Certifying the spin gap of a C₁₂H₁₂ hydrocarbon with one square in the Pariser–Parr–Pople model

The molecule is C₁₂H₁₂, with the SMILES C=CC(=C)C1=CC(C(=C)C=C)=C1. Its 12 carbons, numbered in that order, have one π orbital each, and the 12 bonds are 1–2–3–4, 5–6–7–8–9, 10–11, 3–5, 5–12, 7–12 and 8–10. The Hamiltonian is H = −t Σ hᵢⱼ + U Σ nᵢ↑nᵢ↓ + Σ Vᵢⱼ(nᵢ − 1)(nⱼ − 1), where hᵢⱼ = Σσ (c†ᵢσ cⱼσ + h.c.) hops along a bond. Here t = 2.4 eV and U = 11.26 eV. The geometry is idealized as flat, with bonds of 1.4 Å, regular rings, radial bonds from the rings and 120° angles in the chains; 1–2–3–5, 2–3–5–12, 6–7–8–10 and 7–8–10–11 are trans. The last sum has each pair of atoms once. At r Å apart, Vᵢⱼ is Ohno's form U/√(1 + (Ur/14.4)²) rounded to 0.01 eV, which at the shortest distances gives 7.59 eV at 1.40 Å, 6.11 eV at 1.98 Å and 5.25 eV at 2.425 Å.

For 12 π electrons in this finite lattice model, E(S) is the lowest energy with total spin S. Which spin lies lowest, and by how much?

Bounds are rounded outwards (lower ones down, upper ones up). Gaps and ratios come from the rounded numbers.

The Hückel levels are ±5.703, ±4.435, ±3.394, ±1.837, ±1.428 and 0 (twice) eV, so 12 free electrons leave an open shell, with two in the two orbitals at 0 eV. That level is spanned by |4⟩ − |5⟩ + |7⟩ − |9⟩ and |6⟩ − |12⟩, which share no atom. Atoms 1, 3, 6, 8, 11 and 12 form one sublattice, against six in the other, so Ovchinnikov's rule suggests S = 0. The table has the first four of the seven possible spins.

S | multiplets | free electrons | E(S) ≤ (Lanczos vector)
0 | 226,512 | −33.59 | −24.094
1 | 382,239 | −33.59 | −23.809
2 | 196,625 | −30.74 | −21.627
3 | 44,044 | −27.06 | −19.147

The trial states suggest Δ = E(1) − E(0) ≈ 0.285 eV, but a positive lower bound on Δ needs a lower bound on E(1) above −24.094 eV. We minimize ⟨H⟩ over moments for which ⟨A†B⟩ is a positive semidefinite matrix, and verify the dual solution in interval arithmetic. The sector enters as ⟨A†Z⟩ = 0 for Z = Σnᵢ − 12 and the total Sᶻ − S and S⁺, which annihilate a multiplet's top state. Moments are averaged over particle–hole conjugation and the symmetry (1↔11, 2↔10, 3↔8, 4↔9, 5↔7, 6↔12). Rung 0 draws A and B from 1, cᵢσ, nᵢ, nᵢ↑nᵢ↓, cᵢ↑cᵢ↓ and the spins Sᵢ, and each later rung adds a family, all together with adjoints, spin-rotated images and i ↔ j.

rung | added | moments | seconds | E(0) ≥ | E(1) ≥ | Δ ≥ | Δ ≤
0 | – | 168 and 294 | 0.2 | −33.594 | −33.594 | −9.500 | 9.785
1 | nᵢ↓cᵢ↑ on the 12 atoms | 216 and 396 | 0.3 | −28.758 | −28.394 | −4.300 | 4.949
2 | c†ᵢσ cⱼσ′ and cᵢσ cⱼσ′ on the 12 bonds | 462 and 971 | 2.1 | −25.949 | −25.262 | −1.168 | 2.140
3 | Sᶻᵢcⱼ↑ + S⁻ᵢcⱼ↓ on the 12 bonds | 632 and 1317 | 3.1 | −25.074 | −24.737 | −0.643 | 1.265
4 | nᵢcⱼ↑ on the 12 bonds | 902 and 1869 | 8.4 | −24.818 | −24.457 | −0.363 | 1.009
5 | c†ⱼ↓cᵢ↑cᵢ↓ on the 12 bonds | 1272 and 2621 | 19 | −24.713 | −24.352 | −0.258 | 0.904

No rung proves Δ > 0: the last leaves 0.543 eV between the bounds on E(1), which is 1.9 times the expected gap. The differences of each rung's two lower bounds, 0.364, 0.687, 0.337, 0.361 and 0.361 eV from rung 1 on, are only estimates. At rung 4, a rotation-invariant mixture with only ⟨S²⟩ ≥ 2 has 902 moments and gives E(1) ≥ −24.794 eV, a loss of 0.337 eV. Keeping Sᶻ = 1 but dropping the condition on S⁺ gives −24.458 eV, a loss of 0.001 eV.

Some uncertified moments at rung 5, beside the symmetry-averaged trial states', are:

moment | S = 0, optimum | S = 0, trial | S = 1, optimum | S = 1, trial
⟨Sᶻ₁⟩ | 0.000 | 0.000 | 0.005 | −0.022
⟨Sᶻ₂⟩ | 0.000 | 0.000 | 0.008 | 0.014
⟨Sᶻ₃⟩ | 0.000 | 0.000 | −0.020 | −0.041
⟨Sᶻ₄⟩ | 0.000 | 0.000 | 0.162 | 0.144
⟨Sᶻ₅⟩ | 0.000 | 0.000 | 0.110 | 0.152
⟨Sᶻ₆⟩ | 0.000 | 0.000 | 0.236 | 0.254
⟨h₁₂⟩ | 1.716 | 1.739 | 1.691 | 1.738
⟨h₂₃⟩ | 0.742 | 0.698 | 0.763 | 0.700
⟨h₃₄⟩ | 1.429 | 1.512 | 1.380 | 1.488
⟨h₃₅⟩ | 0.913 | 0.821 | 0.932 | 0.840
⟨h₅₆⟩ | 0.908 | 0.879 | 0.914 | 0.915
⟨h₅,₁₂⟩ | 0.927 | 0.929 | 0.920 | 0.915
electrons per orbital at −1.837 | 1.902 | 1.892 | 1.883 | 1.895
electrons per orbital at −1.428 | 1.859 | 1.863 | 1.804 | 1.858
electrons per orbital at 0.000 | 1.000 | 1.000 | 1.000 | 1.000
electrons per orbital at 1.428 | 0.141 | 0.137 | 0.197 | 0.142

For the plain Hubbard model on the same graph, in units of t, the first rungs give these lower bounds on Δ.

model | E(0) ≤ | E(1) ≤ | difference | rung 1 | rung 2 | rung 3 | rung 4
Hubbard, U = 1t | −11.455 | −11.425 | 0.030 | −0.145 | −0.132 | −0.038 | −0.028
Hubbard, U = 2t | −9.424 | −9.329 | 0.095 | −0.418 | −0.367 | −0.089 | −0.070
Hubbard, U = 4t | −6.616 | −6.407 | 0.209 | −0.789 | −0.671 | −0.145 | −0.121